A quantum dot of 14 unit cubes in three layers

Layer 1:
· · · · ·
· · · · ·
A · · · ·
· · · · ·

Layer 2:
· · · B ·
· · · C D
E F G H ·
I · · · ·

Layer 3:
· · · J ·
· · · K ·
· · L M ·
· · N · ·

Layers are stacked along z, with x to the right and y up the page. Bound the lowest eigenvalue λ of the continuum −∇² in the union of A to N, with ψ = 0 on its surface. Which shared faces matter most to the lower bound?

Bounds are rounded outwards (lower ones down, upper ones up). Gaps and losses come from the printed bounds.

Enlarging the dot lowers λ, so the enclosing 5×4×3 box gives λ ≥ π²(1/25 + 1/16 + 1/9) ≥ 2.108. The ball of the same volume 14, with a radius just under 1.4952, lies lower too (Faber–Krahn), so λ ≥ π²/1.4952² ≥ 4.414. Along a wall-to-wall chord of length ℓ, the kinetic energy is at least π²/ℓ² per unit probability. Summed over the axis-parallel chords through a point, 1/ℓ² is 1/16 + 1/9 + 1/4 = 61/144 in H; 1/16 + 1/4 + 1/4 = 9/16 in E; 1/9 + 1/4 + 1/4 = 11/18 in C and M; 1/4 + 1/4 + 1/4 = 3/4 in L; 1/16 + 1/4 + 1 = 21/16 in G; 1/9 + 1/4 + 1 = 49/36 in B, J and K; and no less in A, D, F, I and N. So λ ≥ 61π²/144 ≥ 4.180.

A plane section, which costs at least its own lowest level (certified separately), can replace two of the chords. Each cube then pays for its section and for the chord normal to it.

normal | sections and their lower bounds | a cheapest cube | λ ≥
x | BCHJKM 3.56; AEI, GLN 9.58; D, F 19.73 | H: 3.56 + π²/16 | 4.17
y | AEFGHLM 4.69; CDK 9.58; BJ 12.33; I, N 19.73 | H: 4.69 + π²/9 | 5.78
z | BCDEFGHI 7.66; JKLMN 8.51; A 19.73 | B: 7.66 + π²/4 | 10.12

The inscribed 1×3×2 box BCHJKM gives λ ≤ 49π²/36 ≤ 13.44. A better trial state mixes the normalized ground states of four boxes, each extended by zero: u₁ on BCHJKM (1×3×2, level 13.44), u₂ on GHLM (2×1×2, level 14.81), u₃ on CD (2×1×1, level 22.21) and u₄ on LN (1×2×1, level 22.21). Where they overlap, (∫uᵢuⱼ, ∫∇uᵢ·∇uⱼ) is (0.214, 1.30) for u₁u₂; (0.258, 1.56) for u₁u₃; (0.216, 1.61) for u₂u₄. These are rounded to the safe side, and ψ = 10u₁ + 6u₂ + 2u₃ + u₄ has ∫ψ² ≥ 179.592 and ∫|∇ψ|² ≤ 2225.93, so λ ≤ 12.40.

Hersch's method gives each shared face its own number p, and adds p∫ψ² over that face to the energy on one side and −p∫ψ² on the other, which changes nothing in total. Each cube then separates into intervals with these Robin coefficients at their ends (∞ at walls), and λ is at least the lowest cube's level. The table gives each interval's two coefficients and its ground state, with rounded constants and coordinates measured within the cube, and adds up the exact levels, each rounded down.

cube | x ends: ground state | y | z | level ≥
A | (∞, ∞): sin(πx) | (∞, ∞): sin(πy) | (∞, −3.1): sinh(3.09z) | 9.86 + 9.86 − 9.54 = 10.18
B | (∞, ∞): sin(πx) | (−1.8, ∞): sinh(1.68(1−y)) | (∞, 0.4): sin(1.79z) | 9.86 − 2.82 + 3.20 = 10.24
C | (∞, 3.1): sin(2.47x) | (−0.4, 1.8): sin(0.677(1−y) + 0.36) | (∞, 0.6): sin(1.88z) | 6.09 + 0.45 + 3.53 = 10.07
D | (−3.1, ∞): sinh(3.09(1−x)) | (∞, ∞): sin(πy) | (∞, ∞): sin(πz) | −9.54 + 9.86 + 9.86 = 10.18
E | (∞, −1.6): sinh(1.43x) | (3.1, ∞): sin(2.47(1−y)) | (3.1, ∞): sin(2.47(1−z)) | −2.04 + 6.09 + 6.09 = 10.14
F | (1.6, −3.1): cosh(3.10x + 0.57) | (∞, ∞): sin(πy) | (∞, ∞): sin(πz) | −9.64 + 9.86 + 9.86 = 10.08
G | (3.1, −1.3): sinh(1.20x + 0.41) | (∞, ∞): sin(πy) | (∞, −0.3): sin(1.35z) | −1.44 + 9.86 + 1.82 = 10.24
H | (1.3, ∞): sin(2.12(1−x)) | (∞, 0.4): sin(1.79y) | (∞, 0): sin(πz/2) | 4.49 + 3.20 + 2.46 = 10.15
I | (∞, ∞): sin(πx) | (∞, −3.1): sinh(3.09y) | (∞, ∞): sin(πz) | 9.86 − 9.54 + 9.86 = 10.18
J | (∞, ∞): sin(πx) | (−1.4, ∞): sinh(1.14(1−y)) | (−0.4, ∞): sin(1.26(1−z)) | 9.86 − 1.31 + 1.59 = 10.14
K | (∞, ∞): sin(πx) | (−1, 1.4): sinh(0.942(1−y) + 0.82) | (−0.6, ∞): sin(1.05(1−z)) | 9.86 − 0.89 + 1.10 = 10.07
L | (∞, −0.6): sin(1.05x) | (3.1, ∞): sin(2.47(1−y)) | (0.3, ∞): sin(1.74(1−z)) | 1.10 + 6.09 + 3.03 = 10.22
M | (0.6, ∞): sin(1.88(1−x)) | (∞, 1): sin(2.03y) | (0, ∞): cos(πz/2) | 3.53 + 4.11 + 2.46 = 10.10
N | (∞, ∞): sin(πx) | (∞, −3.1): sinh(3.09y) | (∞, ∞): sin(πz) | 9.86 − 9.54 + 9.86 = 10.18

Hence λ ≥ 10.07, set by C and K, which falls short of the planes' 10.12 only by rounding. Subdividing tightens this. Each row below uses the optimal p on its grid for the lower bound, and Rayleigh–Ritz with piecewise triquadratic functions for the upper one. Graded parts grow as 1:3:5 from both ends.

parts per side | numbers p | functions | lower | upper | gap/upper | time
1 | 16 | 33 | 10.15 | 11.69 | 13% | 10 ms
2 equal | 232 | 531 | 10.62 | 11.49 | 7.6% | 50 ms
4 equal | 2272 | 5607 | 10.99 | 11.40 | 3.6% | 0.5 s
4 graded | 2272 | 5607 | 11.09 | 11.38 | 2.5% | 0.5 s
6 graded | 8136 | 20603 | 11.21 | 11.36 | 1.3% | 2.6 s

The undivided cubes give 10.15 with optimal p. Here one face at a time is held at p = 0, a plain Neumann cut, and the others are re-optimized.

face | size of its best p | λ ≥ | loss
C–D | 3.11 | 9.06 | 1.09
L–N | 3.11 | 9.51 | 0.64
G–H | 1.27 | 9.74 | 0.41
K–M | 0.95 | 9.85 | 0.30
B–C | 1.86 | 9.94 | 0.21
L–M | 0.69 | 9.95 | 0.20
C–K | 0.62 | 9.99 | 0.16
C–H | 0.39 | 10.06 | 0.09
F–G | 3.09 | 10.08 | 0.07
J–K | 1.35 | 10.09 | 0.06
G–L | 0.39 | 10.11 | 0.04
B–J | 0.48 | 10.14 | 0.01
H–M | 0.02 | 10.15 | <0.01
E–F | 1.60 | 10.15 | <0.01

No other face costs more than the last row.